Ising model on the hyperkagome lattice, with J₁, J₂′, J₂″, J₂‴ and h

The infinite hyperkagome lattice has sites (1,−1,−1), (2,0,−1), (−1,1,−1), (1,0,0), (0,1,0), (−1,2,0), (−1,−1,1), (0,0,1), (2,2,1), (0,−1,2), (2,1,2), (1,2,2), repeated with periods (4,0,0), (0,4,0) and (0,0,4), with metric R² = x² + y² + z². Each site has a spin σ = ±1, and H = Σ J σᵢσⱼ − Σ h σᵢ, counting each pair once, with couplings labelled by symmetry class.

class | R² | example | pairs per site
1 | 2 | (1,0,0) to (0,1,0) | 2
2′ | 6 | (1,0,0) to (−1,−1,1) | 1
2″ | 6 | (0,1,0) to (2,2,1) | 1
2‴ | 6 | (1,0,0) to (2,2,1) | 1

Bound the ground-state energy per site, E₀, for (J₁, J₂′, J₂″, J₂‴, h) = (6, 2, 2, 4, 1), (8, −2, 3, 3, 1) and (4, −2, 1, 1, 15).

With spatial averages M = ⟨σ⟩ and C = ⟨σᵢσⱼ⟩, the energy per site is E = 2J₁C₁ + J₂′C₂′ + J₂″C₂″ + J₂‴C₂‴ − hM. An inequality that holds in every state of a small cluster can be averaged over all the cluster's symmetry images. That makes it a linear constraint on these moments in any configuration, periodic or not. Below, a, b, c, … are the values on a cluster's sites, in order, and brackets give the classes of their pairs. Each step adds a constraint that the last optimum violates, and minimizes E again. The steps were picked from a wider search, with the final certificate known.

For (6, 2, 2, 4, 1), E = −M + 12C₁ + 2C₂′ + 2C₂″ + 4C₂‴. Term by term, E ≥ −21 at the moments (M, C₁, C₂′, C₂″, C₂‴) = (1, −1, −1, −1, −1).
On the pair a (1,0,0), b (2,2,1) [in class 2‴], L₁ = ⟨(1−a)(1−b)⟩ = 1 − 2M + C₂‴ ≥ 0. It was −2 at the last optimum; now linear programming gives E ≥ −20 at (0, −1, −1, −1, −1).
On the equilateral triangle a (1,0,0), b (0,1,0), c (0,0,1) [all pairs in class 1], ⟨(a+b+c)²⟩ = 3 + 6C₁ ≥ 1, as the sum is odd, so L₂ = 1 + 3C₁ ≥ 0. It was −2; now E ≥ −12 at (0, −1/3, −1, −1, −1).
On (1,0,0), (0,1,0), (2,2,1) [ab in class 1; bc in 2″; ac in 2‴], (a+b+c)² ≥ 1 gives L₃ = 1 + C₁ + C₂″ + C₂‴ ≥ 0. It was −4/3; now E ≥ −28/3 at (0, −1/3, −1, 1/3, −1).
On (1,−1,−1), (1,0,0), (0,1,0) [ab, bc in 1; ac in 2′], (a+b+c)² ≥ 1 gives L₄ = 1 + 2C₁ + C₂′ ≥ 0. It was −2/3; now E ≥ −8 at (0, −1/3, −1/3, 1/3, −1).
The certificate is E + 8 = (1/2)L₁ + 2L₂ + 2L₃ + 2L₄ + (3/2)(1 + C₂‴), in which no term is negative. From above, a search of periodic cells suggests σ = −1 only at (1,−2,−2), (0,−1,−2), (2,1,−2), (0,3,−2), (2,5,−2), (2,0,−1), (1,3,−1), (3,−2,0), (0,1,0), (2,−2,1), (0,0,1), (2,2,1), (3,3,1), (0,4,1), (1,−2,2), (2,0,3), (3,1,3), (1,3,3), (3,5,3), (3,−2,4), (1,0,4), (0,1,4), (1,4,4), (3,3,5), with periods (4,0,0), (0,8,0), (0,0,8) (48-site cell). Per cell 64 of 96, 32 of 48, 16 of 48 and 48 of 48 pairs are antiparallel, which matches the optimum, so E₀ = −8.
Relative to the ordering energy (a uniformly random configuration’s energy minus this one’s), 8, the gap went 163%, 150%, 50%, 17%, 0, and dropping one constraint reopens it to 13% (L₁), 50% (L₂), 33% (L₃) or 17% (L₄). For general couplings the multipliers are h/2 on L₁, (2J₁ − 2J₂′ − J₂″)/3 on L₂, J₂″ on L₃, J₂′ on L₄ and (2J₂‴ − 2J₂″ − h)/2 on (1 + C₂‴). Varying h alone, the proof holds for 0 ≤ h ≤ 4.

For (8, −2, 3, 3, 1), E = −M + 16C₁ − 2C₂′ + 3C₂″ + 3C₂‴. With L₁ to L₄, E ≥ −10 at (2/3, −1/3, 1, −1, 1/3).
On (1,0,0), (0,1,0) [in class 1], L₅ = ⟨(1−a)(1−b)⟩ = 1 − 2M + C₁ ≥ 0. It was −2/3; now E ≥ −29/3 at (1/3, −1/3, 1, −1, 1/3).
On (1,0,0), (3,−1,1), (2,1,2) [all pairs in class 2″], (a+b+c)² ≥ 1 gives L₆ = 1 + 3C₂″ ≥ 0. It was −2, but (1/3, −1/3, 1, −1/3, −1/3) still reaches −29/3.
On a (1,−1,−1), b (1,0,0), c (0,1,0), d (3,−1,1), e (0,0,1), f (2,2,1), g (2,1,2), k (1,2,2), add these lines, whose means follow the arrows:
  −2(b + c + e + f + g + k) → −12M
  2(bc + be + ce + fg + fk + gk) → 12C₁
  −3ac → −3C₂′
  3dg + 2(bg + cf + ek) → 9C₂″
  2(bf + ck + eg) → 6C₂‴
  2(bk + ef) − cg − 3ad → 0, in a further class 3″, with R² = 8
Over 2⁸ states the least sum is −12, so L₇ = 4 − 4M + 4C₁ − C₂′ + 3C₂″ + 2C₂‴ ≥ 0. It was −4/3; now E ≥ −85/9 at (1/9, −1/3, 1, 1/9, −7/9).
On the regular hexagon a (3,1,3), b (1,2,2), c (0,1,0), d (1,−1,−1), e (3,−2,0), f (4,−1,2) [ab, cd, ef in 2′; bc, de, fa in 2‴], one of a = b, b ≠ c, c = d, d ≠ e, e = f, f ≠ a must fail. Their failure rates obey 3(1 − C₂′)/2 + 3(1 + C₂‴)/2 ≥ 1, or L₈ = 4 − 3C₂′ + 3C₂‴ ≥ 0. It was −4/3; now E ≥ −28/3 at (0, −1/3, 1, −1/3, −1/3).
On a (0,−1,−2), b (1,−1,−1), c (−2,0,−1), d (−1,1,−1), e (−1,−2,0), f (1,0,0), g (0,1,0), k (−1,−1,1), l (0,0,1), add:
  4(fg + fl + gl) + 2(ab + cd + ek) + bf + dg + kl → 21C₁
  −5(bg + dl + fk) → −15C₂′
  ac + ae + ce → 3C₂″
  2(ad + be + ck) → 6C₂‴
  2(af + cg + el) − 2(bl + df + gk) → 0, in a further class 2, with R² = 6
Over 2⁹ states the least sum is −21, so L₉ = 7 + 7C₁ − 5C₂′ + C₂″ + 2C₂‴ ≥ 0. It was −4/3; now E ≥ −133/15 at (1/15, −1/3, 11/15, −1/3, −1/3).
The certificate is E + 133/15 = (43/12)L₂ + (9/5)L₃ + (1/30)L₆ + (1/4)L₇ + (7/20)L₉. Take σ = −1 only at (1,0,−4), (0,1,−4), (3,3,−3), (2,1,−2), (1,2,−2), (3,1,−1), (1,0,0), (3,2,0), (0,0,1), (1,2,2), (0,3,2), (2,0,3), (0,1,4), (3,2,4), (2,2,5), (2,1,6), (0,3,6), (1,3,7), with periods (4,0,0), (0,4,0), (0,0,12) (36-site cell). Per cell 48 of 72, 8 of 36, 16 of 36 and 32 of 36 pairs are antiparallel, and the moments are (0, −1/3, 5/9, 1/9, −7/9), so −133/15 ≤ E₀ ≤ −76/9. The gap, (1/30)·(4/3) + (1/4)·(8/9) + (7/20)·(4/9) = 19/45, comes from L₆ = 4/3, L₇ = 8/9 and L₉ = 4/9. The search did not close it.
Relative to the ordering energy, 76/9, the gap went 18%, 14%, 14%, 12%, 11%, 5.0%, and dropping one constraint widens it to 50% (L₂), 16% (L₃), 5.8% (L₆), 8.2% (L₇) or 11% (L₉). The simpler choice of σ = −1 only at (3,1,−1), (3,−2,0), (1,0,0), (2,−2,1), (0,0,1), (3,3,1), (1,2,2), (1,−1,3), (2,0,3), (0,0,5), with periods (4,0,0), (0,4,4), (0,4,−4) (24-site cell) has moments (1/6, −1/3, 0, −1/3, −1/3), so the certificate's nonzero terms are L₇ = 1/3 and L₉ = 11/3, and it lies (1/4)·(1/3) + (7/20)·(11/3) = 41/30 above the lower bound.

For (4, −2, 1, 1, 15), E = −15M + 8C₁ − 2C₂′ + C₂″ + C₂‴. With L₁ to L₉, E ≥ −227/23 at (9/23, −5/23, 1, −1/23, −5/23).
On the sites of L₉, add:
  −(b + d + k) − 2(f + g + l) − 3(a + c + e) → −18M
  2(fg + fl + gl) + ab + cd + ek → 9C₁
  −2(bg + dl + fk) → −6C₂′
  ac + ae + ce → 3C₂″
  ad + be + ck → 3C₂‴
  af + cg + el − (bl + df + gk) → 0, in class 2
Over 2⁹ states the least sum is −13, so L₁₀ = 13 − 18M + 9C₁ − 6C₂′ + 3C₂″ + 3C₂‴ ≥ 0. It was −64/23; now E ≥ −9 at (1/3, −1/3, 1, −1/3, 1).
The certificate is E + 9 = (1/6)L₂ + (9/2)L₅ + (1/3)L₁₀. Take σ = −1 only at (1,2,−2), (3,1,−1), (−1,−2,0), (0,1,0), (1,4,0), (−1,3,1), (3,3,1), (0,−1,2), (−2,1,2), (2,1,2), (1,3,3), (1,0,4), with periods (4,0,4), (0,4,4), (4,4,−4) (36-site cell). Per cell 48 of 72, 6 of 36, 18 of 36 and 18 of 36 pairs are antiparallel, and the moments are (1/3, −1/3, 2/3, 0, 0), so E₀ = −9.
Relative to the ordering energy, 9, the gap went 9.7%, 0, and dropping one constraint reopens it to 1.3% (L₂), 67% (L₅) or 9.7% (L₁₀). The simpler choice of σ = −1 only at (1,0,0), (3,3,1), (2,1,2), with periods (4,0,0), (0,4,0), (0,0,4) (12-site cell) has moments (1/2, 0, 1, 1, 0), so the certificate's nonzero terms are L₂ = 1 and L₁₀ = 1, and it lies (1/6)·1 + (1/3)·1 = 1/2 above the lower bound.

The searches whose results were kept took 0.8 s.